Order of two Bloch levels at H in a body-centred cubic lattice with space group Ia3̄

A particle in the infinite continuum has H = −∇² + V, with

V = 2 C₁ + 2.5 C₂
C₁ = sin 2x cos y sin z + cyclic
C₂ = cos 2x cos 2y cos 2z

Lengths are in units of a/2π and energies of (2πħ/a)²/2m, for a cube of side a. Reciprocal vectors G = (h, j, l) have integer entries with h + j + l even, and |G|² = h² + j² + l².

At Bloch vector k = (1, 0, 0), sector A is even under (x, y, z) → (x + π, −y, z) and (x, y + π, −z), and odd under (−x, y, z + π). Sector B is even under (−x + π, y, −z), and odd under (−x, y, z + π) and (x + π, −y, z). Bound their lowest levels, E_A and E_B, and Δ = E_B − E_A. “+ cyclic” adds the two images, under x → y → z → x, of all the terms before it in its sum.

Bounds and percentage ranges are rounded outwards (lower limits down, upper ones up). Percentages and bounds on Δ come from the printed numbers.

Term by term V ≥ −(2×3 + 2.5×1) = −8.5, and subdividing the cell proves V ≥ v = −3.21.

Sector A has symmetrized waves of kinetic energy 1, 3, 5, …, of which 22 are needed.

function | kinetic energy t | mean square
f₁ = cos z | 1 | 1/2
f₂ = cos x sin y sin z | 3 | 1/8
f₃ = cos 2x cos z | 5 | 1/4
f₄ = sin x sin 2y | 5 | 1/4
f₅ = cos 2y cos z | 5 | 1/4
f₆ = cos 2x cos 2y cos z | 9 | 1/8
f₇ = sin 2x cos y sin 2z | 9 | 1/8
f₈ = sin x sin 2y cos 2z | 9 | 1/8
f₉ = cos 3z | 9 | 1/2
f₁₀ = cos 3x sin y sin z | 11 | 1/8
f₁₁ = cos x sin 3y sin z | 11 | 1/8
f₁₂ = cos x sin y sin 3z | 11 | 1/8
f₁₃ = sin 3x sin 2y | 13 | 1/4
f₁₄ = cos 2x cos 3z | 13 | 1/4
f₁₅ = cos 2y cos 3z | 13 | 1/4
f₁₆ = sin 3x sin 2y cos 2z | 17 | 1/8
f₁₇ = sin 2x cos 3y sin 2z | 17 | 1/8
f₁₈ = cos 2x cos 2y cos 3z | 17 | 1/8
f₁₉ = cos 3x sin 3y sin z | 19 | 1/8
f₂₀ = cos 3x sin y sin 3z | 19 | 1/8
f₂₁ = cos x sin 3y sin 3z | 19 | 1/8
f₂₂ = cos 3x sin 3y sin 3z | 27 | 1/8

C₁f₁ = (1/2) f₂ + (1/2) f₄ + (1/2) f₇ + (1/2) f₈ + (1/2) f₁₂
C₂f₁ = (1/2) f₆ + (1/2) f₁₈
Vf₁ = f₂ + f₄ + 1.25 f₆ + f₇ + f₈ + f₁₂ + 1.25 f₁₈
C₁f₂ = (1/8) f₁ + (1/8) f₃ + (1/8) f₄ − (1/8) f₅ − (1/8) f₆ + (1/8) f₇ − (1/8) f₈ − (1/8) f₉ + (1/8) f₁₃ − (1/8) f₁₄ + (1/8) f₁₅ − (1/8) f₁₆ − (1/8) f₁₇ + (1/8) f₁₈
C₂f₂ = (1/8) f₂ + (1/8) f₁₀ − (1/8) f₁₁ − (1/8) f₁₂ − (1/8) f₁₉ − (1/8) f₂₀ + (1/8) f₂₁ + (1/8) f₂₂
Vf₂ = 0.25 f₁ + 0.3125 f₂ + 0.25 f₃ + 0.25 f₄ − 0.25 f₅ − 0.25 f₆ + 0.25 f₇ − 0.25 f₈ − 0.25 f₉ + 0.3125 f₁₀ − 0.3125 f₁₁ − 0.3125 f₁₂ + 0.25 f₁₃ − 0.25 f₁₄ + 0.25 f₁₅ − 0.25 f₁₆ − 0.25 f₁₇ + 0.25 f₁₈ − 0.3125 f₁₉ − 0.3125 f₂₀ + 0.3125 f₂₁ + 0.3125 f₂₂

So f₁ has energy θ = 1, and squared couplings (after normalization) w₂ = 1²/4 = 0.25, w₄ = 1²/2 = 0.5, w₆ = 1.25²/4 = 0.390625, w₇ = 1²/4 = 0.25, w₈ = 1²/4 = 0.25, w₁₂ = 1²/4 = 0.25 and w₁₈ = 1.25²/4 = 0.390625. Orthogonal to f₁ and f₂, H ≥ t + v ≥ 5 − 3.21 = 1.79. So E = 0.36 is a lower bound if the Schur complement of H − E on f₁ and f₂ is nonnegative. Each other function lowers that by at most the product of its couplings over t + v − E, which leaves 1/2 × [[a, b], [b, c]], with
a = 0.64 − 0.5/1.43 − 0.890625/5.43 − 0.25/7.43 − 0.390625/13.43 ≥ 0.063
c = 0.738125 − 0.09375/1.43 − 0.109375/5.43 − (75/1024)/7.43 − 0.09375/9.43 − 0.046875/13.43 − (75/1024)/15.43 − (25/1024)/23.43 ≥ 0.623
|b| = |0.25 − 0.125/1.43 + 0.078125/5.43 + 0.078125/7.43 − 0.078125/13.43| ≤ 0.182
As a > 0 and ac ≥ b², E_A ≥ 0.36. From above, f₁ + u f₂ has energy (1 + 0.5 u + 0.828125 u²)/(1 + 0.25 u²), and u = −0.41 gives E_A ≤ 0.90.

Sector B starts at t = 1, 3, 5, …, of which 22 are needed.

function | t | mean square
g₁ = sin x | 1 | 1/2
g₂ = cos x cos y sin z | 3 | 1/8
g₃ = sin x cos 2y | 5 | 1/4
g₄ = sin x cos 2z | 5 | 1/4
g₅ = sin 2y cos z | 5 | 1/4
g₆ = sin 3x | 9 | 1/2
g₇ = cos 2x sin 2y cos z | 9 | 1/8
g₈ = sin 2x sin y sin 2z | 9 | 1/8
g₉ = sin x cos 2y cos 2z | 9 | 1/8
g₁₀ = cos 3x cos y sin z | 11 | 1/8
g₁₁ = cos x cos 3y sin z | 11 | 1/8
g₁₂ = cos x cos y sin 3z | 11 | 1/8
g₁₃ = sin 3x cos 2y | 13 | 1/4
g₁₄ = sin 3x cos 2z | 13 | 1/4
g₁₅ = sin 2y cos 3z | 13 | 1/4
g₁₆ = sin 3x cos 2y cos 2z | 17 | 1/8
g₁₇ = sin 2x sin 3y sin 2z | 17 | 1/8
g₁₈ = cos 2x sin 2y cos 3z | 17 | 1/8
g₁₉ = cos 3x cos 3y sin z | 19 | 1/8
g₂₀ = cos 3x cos y sin 3z | 19 | 1/8
g₂₁ = cos x cos 3y sin 3z | 19 | 1/8
g₂₂ = cos 3x cos 3y sin 3z | 27 | 1/8

C₁g₁ = (1/2) g₂ + (1/2) g₅ − (1/2) g₇ + (1/2) g₈ − (1/2) g₁₀
C₂g₁ = −(1/2) g₉ + (1/2) g₁₆
Vg₁ = g₂ + g₅ − g₇ + g₈ − 1.25 g₉ − g₁₀ + 1.25 g₁₆
C₁g₂ = (1/8) g₁ + (1/8) g₃ − (1/8) g₄ + (1/8) g₅ + (1/8) g₆ + (1/8) g₇ + (1/8) g₈ − (1/8) g₉ + (1/8) g₁₃ − (1/8) g₁₄ − (1/8) g₁₅ − (1/8) g₁₆ + (1/8) g₁₇ − (1/8) g₁₈
C₂g₂ = −(1/8) g₂ − (1/8) g₁₀ − (1/8) g₁₁ + (1/8) g₁₂ − (1/8) g₁₉ + (1/8) g₂₀ + (1/8) g₂₁ + (1/8) g₂₂
Vg₂ = 0.25 g₁ − 0.3125 g₂ + 0.25 g₃ − 0.25 g₄ + 0.25 g₅ + 0.25 g₆ + 0.25 g₇ + 0.25 g₈ − 0.25 g₉ − 0.3125 g₁₀ − 0.3125 g₁₁ + 0.3125 g₁₂ + 0.25 g₁₃ − 0.25 g₁₄ − 0.25 g₁₅ − 0.25 g₁₆ + 0.25 g₁₇ − 0.25 g₁₈ − 0.3125 g₁₉ + 0.3125 g₂₀ + 0.3125 g₂₁ + 0.3125 g₂₂

Here θ = 1, and w₂ = 1²/4 = 0.25, w₅ = 1²/2 = 0.5, w₇ = 1²/4 = 0.25, w₈ = 1²/4 = 0.25, w₉ = 1.25²/4 = 0.390625, w₁₀ = 1²/4 = 0.25 and w₁₆ = 1.25²/4 = 0.390625. Keeping g₁ and g₂, with E = 0.37 below 5 − 3.21:
a = 0.63 − 0.5/1.42 − 0.890625/5.42 − 0.25/7.42 − 0.390625/13.42 ≥ 0.05
c = 0.579375 − 0.09375/1.42 − 0.109375/5.42 − (75/1024)/7.42 − 0.09375/9.42 − 0.046875/13.42 − (75/1024)/15.42 − (25/1024)/23.42 ≥ 0.464
|b| = |0.25 − 0.125/1.42 − 0.078125/5.42 − 0.078125/7.42 + 0.078125/13.42| ≤ 0.143
As a > 0 and ac ≥ b², E_B ≥ 0.37. From above, g₁ + u g₂ has energy (1 + 0.5 u + 0.671875 u²)/(1 + 0.25 u²), and u = −0.55 gives E_B ≤ 0.87.

So far −0.53 ≤ Δ ≤ 0.51, which leaves the order open. Now let P project on a sector's n functions of least kinetic energy, listed above or not. Ritz's upper bound ignores the rest. Schur's lower bound keeps the couplings to them, but lowers V to −3.21 among them. Aronszajn's lowers W = V + 3.21 ≥ 0 to WP(PWP)⁻¹PW, and also bounds the second level, which Temple's inequality needs.

sector | n | Ritz (upper) | Schur | Aronszajn | Temple | (upper − best lower)/splitting | time
A | 1 | 1.00 | −0.46 | −0.35 | no bound | 3.1×10⁴% | 5 ms
A | 5 | 0.81 | 0.56 | 0.58 | 0.04 | 5352% | 5 ms
A | 12 | 0.671 | 0.640 | 0.640 | 0.489 | 721% | 7 ms
A | 30 | 0.6470 | 0.6458 | 0.6459 | 0.6348 | 26% | 9 ms
A | 74 | 0.646023 | 0.646000 | 0.646001 | 0.645615 | 0.51% | 25 ms
A | 165 | 0.64600245 | 0.64600239 | 0.64600238 | 0.64600063 | 0.0014% | 84 ms
B | 1 | 1.00 | −0.46 | −0.35 | no bound | 3.1×10⁴% | 5 ms
B | 5 | 0.78 | 0.56 | 0.58 | −0.13 | 4654% | 5 ms
B | 12 | 0.674 | 0.634 | 0.635 | 0.375 | 908% | 6 ms
B | 30 | 0.6429 | 0.6415 | 0.6415 | 0.6250 | 33% | 9 ms
B | 74 | 0.641724 | 0.641703 | 0.641704 | 0.641261 | 0.47% | 24 ms
B | 165 | 0.64170530 | 0.64170520 | 0.64170520 | 0.64170161 | 0.0023% | 78 ms

Hence −0.00429725 ≤ Δ ≤ −0.00429709, and B is lower. Among all the levels at this k (uncertified), E_A is shared by bands 4 to 6 and E_B is shared by bands 1 to 3.

First-order perturbation theory gives Δ = 0, missing the splitting. Second order gives 1 − 0.25/2 − 0.5/4 − 0.890625/8 − 0.25/10 − 0.390625/16 ≈ 0.589258 for A, which is provably too low, by 1320% to 1321% of |Δ|. For B it gives 1 − 0.25/2 − 0.5/4 − 0.890625/8 − 0.25/10 − 0.390625/16 ≈ 0.589258, which is provably too low, by 1220% to 1221% of |Δ|.

Against E_B ≈ 0.64171, at n = 12 the Ritz value, 0.67350, is 0.03179 too high and the Schur bound, 0.63404, is 0.00767 too low. The omitted part of the state has mean kinetic energy 17 and mean potential −0.2 (uncertified), where the bound assumes −3.21. Giving every omitted function the least of their kinetic energies, 13, makes the Schur bound 0.61622, which multiplies its error by 3.3. Using the floor −8.5 instead makes the Schur bound 0.60592, which multiplies its error by 4.7.